The minimal polynomial of six Pauli strings on two qubits

Each site has a spin ½ with Pauli matrices X, Y, Z, and a string is a product of these. Without writing a matrix, find the lowest eigenvalue E₀ of
  (a) H = −X₁ + 4X₁X₂ + 2Y₁X₂ + 3Z₁Z₂ + 3Z₁Y₂ − 2Y₁Y₂
  (b) H = X₁ − X₁X₂ + Y₁X₂ + Z₁Z₂ + Z₁Y₂ + Y₁Y₂
  (c) H = 3X₁ + X₁X₂ + 2Y₁X₂ + Z₁Z₂ − Z₁Y₂ − 3Y₁Y₂

Bounds are rounded outwards (lower ones down, upper ones up). Percentages come from the rounded numbers as printed, and are rounded up.

(a) In H², only commuting pairs leave cross terms:
  2(−X₁)(4X₁X₂) = −8X₂
  2(4X₁X₂)(3Z₁Z₂) = −24Y₁Y₂
  2(4X₁X₂)(3Z₁Y₂) = 24Y₁Z₂
  2(4X₁X₂)(−2Y₁Y₂) = 16Z₁Z₂
  2(2Y₁X₂)(3Z₁Z₂) = 12X₁Y₂
  2(2Y₁X₂)(3Z₁Y₂) = −12X₁Z₂
  2(3Z₁Z₂)(−2Y₁Y₂) = 12X₁X₂
Multiplying on,
  H² = 43 − 8X₂ + 24Y₁Z₂ − 24Y₁Y₂ + 16Z₁Z₂ + 12X₁Y₂ − 12X₁Z₂ + 12X₁X₂
  H³ = 144 − 75X₁ + 356X₁X₂ + 158Y₁X₂ + 273Z₁Z₂ + 249Z₁Y₂ − 186Y₁Y₂ − 16Y₁ + 36Y₁Z₂ − 12Y₂ − 12X₂ + 12Z₂ + 32X₁Y₂ + 24Z₁X₂
  H⁴ = 3753 − 688X₂ + 2064Y₁Z₂ − 2448Y₁Y₂ + 576Z₁Y₂ + 1952Z₁Z₂ + 1032X₁Y₂ − 1032X₁Z₂ + 1800X₁X₂ − 192X₁ + 384Y₁X₂

Try H⁴ = a + bH + cH² + dH³. Four of the coefficients require
  X₁Z₂: −12c = −1032
  Y₁: −16d = 0
  X₁: −b − 75d = −192
  constant: a + 43c + 144d = 3753
The only solution is a = 55, b = 192, c = 86, d = 0, and it fits every string. No lower degree works, so the eigenvalues are exactly the roots of x⁴ − 86x² − 192x − 55. At x = −7.92 − u, it is u⁴ + 31.68u³ + 290.3584u² + 816.93…u + 5.77…, which has no zero for u ≥ 0, and at x = −7.91 it has the other sign, about −2.37. So the lowest root lies between −7.92 and −7.91.

For comparison, take the state (unnormalized, with Z = 1 on ↑):
  (2 − 4i)|↑↑⟩ − 7|↑↓⟩ + (5 + 4i)|↓↑⟩ + (−4 + 3i)|↓↓⟩ on sites 1 and 2, with ⟨X₁⟩ = 44/135, ⟨X₁X₂⟩ = −22/27, ⟨Y₁X₂⟩ = −76/135, ⟨Y₁Y₂⟩ = −2/9, ⟨Z₁Y₂⟩ = −118/135, ⟨Z₁Z₂⟩ = −1/3
This gives ⟨H⟩ = −44/135 + 4·(−22/27) + 2·(−76/135) + 3·(−1/3) + 3·(−118/135) − 2·(−2/9) = −71/9 ≤ −7.8888. So −7.92 ≤ E₀ ≤ −7.91, and that state misses at most 0.40% of E₀.

(b) The cross terms are
  2(X₁)(−X₁X₂) = −2X₂
  2(−X₁X₂)(Z₁Z₂) = 2Y₁Y₂
  2(−X₁X₂)(Z₁Y₂) = −2Y₁Z₂
  2(−X₁X₂)(Y₁Y₂) = 2Z₁Z₂
  2(Y₁X₂)(Z₁Z₂) = 2X₁Y₂
  2(Y₁X₂)(Z₁Y₂) = −2X₁Z₂
  2(Z₁Z₂)(Y₁Y₂) = −2X₁X₂
Multiplying on,
  H² = 6 − 2X₂ − 2Y₁Z₂ + 2Y₁Y₂ + 2Z₁Z₂ + 2X₁Y₂ − 2X₁Z₂ − 2X₁X₂
  H³ = 6 + 8X₁ − 14X₁X₂ + 10Y₁X₂ + 12Z₁Z₂ + 10Z₁Y₂ + 10Y₁Y₂ − 2Y₁ − 2Y₁Z₂ + 2Y₂ − 2X₂ − 2Z₂ + 2X₁Y₂ − 2Z₁X₂
  H⁴ = 64 − 24X₂ − 24Y₁Z₂ + 32Y₁Y₂ + 8Z₁Y₂ + 32Z₁Z₂ + 24X₁Y₂ − 24X₁Z₂ − 32X₁X₂ + 8X₁ + 8Y₁X₂

Try H⁴ = a + bH + cH² + dH³. Four of the coefficients require
  X₁Z₂: −2c = −24
  Y₁: −2d = 0
  X₁: b + 8d = 8
  constant: a + 6c + 6d = 64
The only solution is a = −8, b = 8, c = 12, d = 0, which fits every string and gives x⁴ − 12x² − 8x + 8. At x = −2.88 − u, it is u⁴ + 11.52u³ + 37.7664u² + 34.43…u + 0.304…, and at x = −2.87 it is about −0.036. So the lowest root lies between −2.88 and −2.87.

For comparison, take the state:
  (5 − i)|↑↑⟩ + (−2 − 5i)|↑↓⟩ − 6|↓↑⟩ + (3 − 2i)|↓↓⟩ on sites 1 and 2, with ⟨X₁⟩ = −1/2, ⟨X₁X₂⟩ = 29/52, ⟨Y₁X₂⟩ = −37/52, ⟨Y₁Y₂⟩ = −5/52, ⟨Z₁Y₂⟩ = −3/4, ⟨Z₁Z₂⟩ = −1/4
This gives ⟨H⟩ = −1/2 − 29/52 − 37/52 − 1/4 − 3/4 − 5/52 = −149/52 ≤ −2.8653. So −2.88 ≤ E₀ ≤ −2.87, and that state misses at most 0.52% of E₀.

(c) The cross terms are
  2(3X₁)(X₁X₂) = 6X₂
  2(X₁X₂)(Z₁Z₂) = −2Y₁Y₂
  2(X₁X₂)(−Z₁Y₂) = −2Y₁Z₂
  2(X₁X₂)(−3Y₁Y₂) = 6Z₁Z₂
  2(2Y₁X₂)(Z₁Z₂) = 4X₁Y₂
  2(2Y₁X₂)(−Z₁Y₂) = 4X₁Z₂
  2(Z₁Z₂)(−3Y₁Y₂) = 6X₁X₂
Multiplying on,
  H² = 25 + 6X₂ − 2Y₁Z₂ − 2Y₁Y₂ + 6Z₁Z₂ + 4X₁Y₂ + 4X₁Z₂ + 6X₁X₂
  H³ = 18 + 81X₁ + 65X₁X₂ + 58Y₁X₂ + 53Z₁Z₂ − 35Z₁Y₂ − 87Y₁Y₂ + 12Y₁ − 6Y₁Z₂ + 12Y₂ + 18X₂ + 12Z₂ + 12X₁Y₂ − 12Z₁X₂
  H⁴ = 773 + 300X₂ − 100Y₁Z₂ − 172Y₁Y₂ − 24Z₁Y₂ + 324Z₁Z₂ + 200X₁Y₂ + 200X₁Z₂ + 324X₁X₂ + 72X₁ + 48Y₁X₂

Try H⁴ = a + bH + cH² + dH³. Four of the coefficients require
  X₁Z₂: 4c = 200
  Y₁: 12d = 0
  X₁: 3b + 81d = 72
  constant: a + 25c + 18d = 773
The only solution is a = −477, b = 24, c = 50, d = 0, which fits every string and gives x⁴ − 50x² − 24x + 477. At x = −5.41 − u, it is u⁴ + 21.64u³ + 125.6086u² + 116.36…u + 0.0566…, and at x = −5.4 it is −1.0944. So the lowest root lies between −5.41 and −5.4.

For comparison, take the state:
  (3 − i)|↑↑⟩ + (5 − i)|↑↓⟩ − 3i|↓↑⟩ − 5|↓↓⟩ on sites 1 and 2, with ⟨X₁⟩ = −22/35, ⟨X₁X₂⟩ = −12/35, ⟨Y₁X₂⟩ = −4/7, ⟨Y₁Y₂⟩ = 18/35, ⟨Z₁Y₂⟩ = 17/35, ⟨Z₁Z₂⟩ = 0
This gives ⟨H⟩ = 3·(−22/35) − 12/35 + 2·(−4/7) − 17/35 − 3·(18/35) = −27/5 = −5.4. So −5.41 ≤ E₀ ≤ −5.4, and that state misses at most 0.19% of E₀.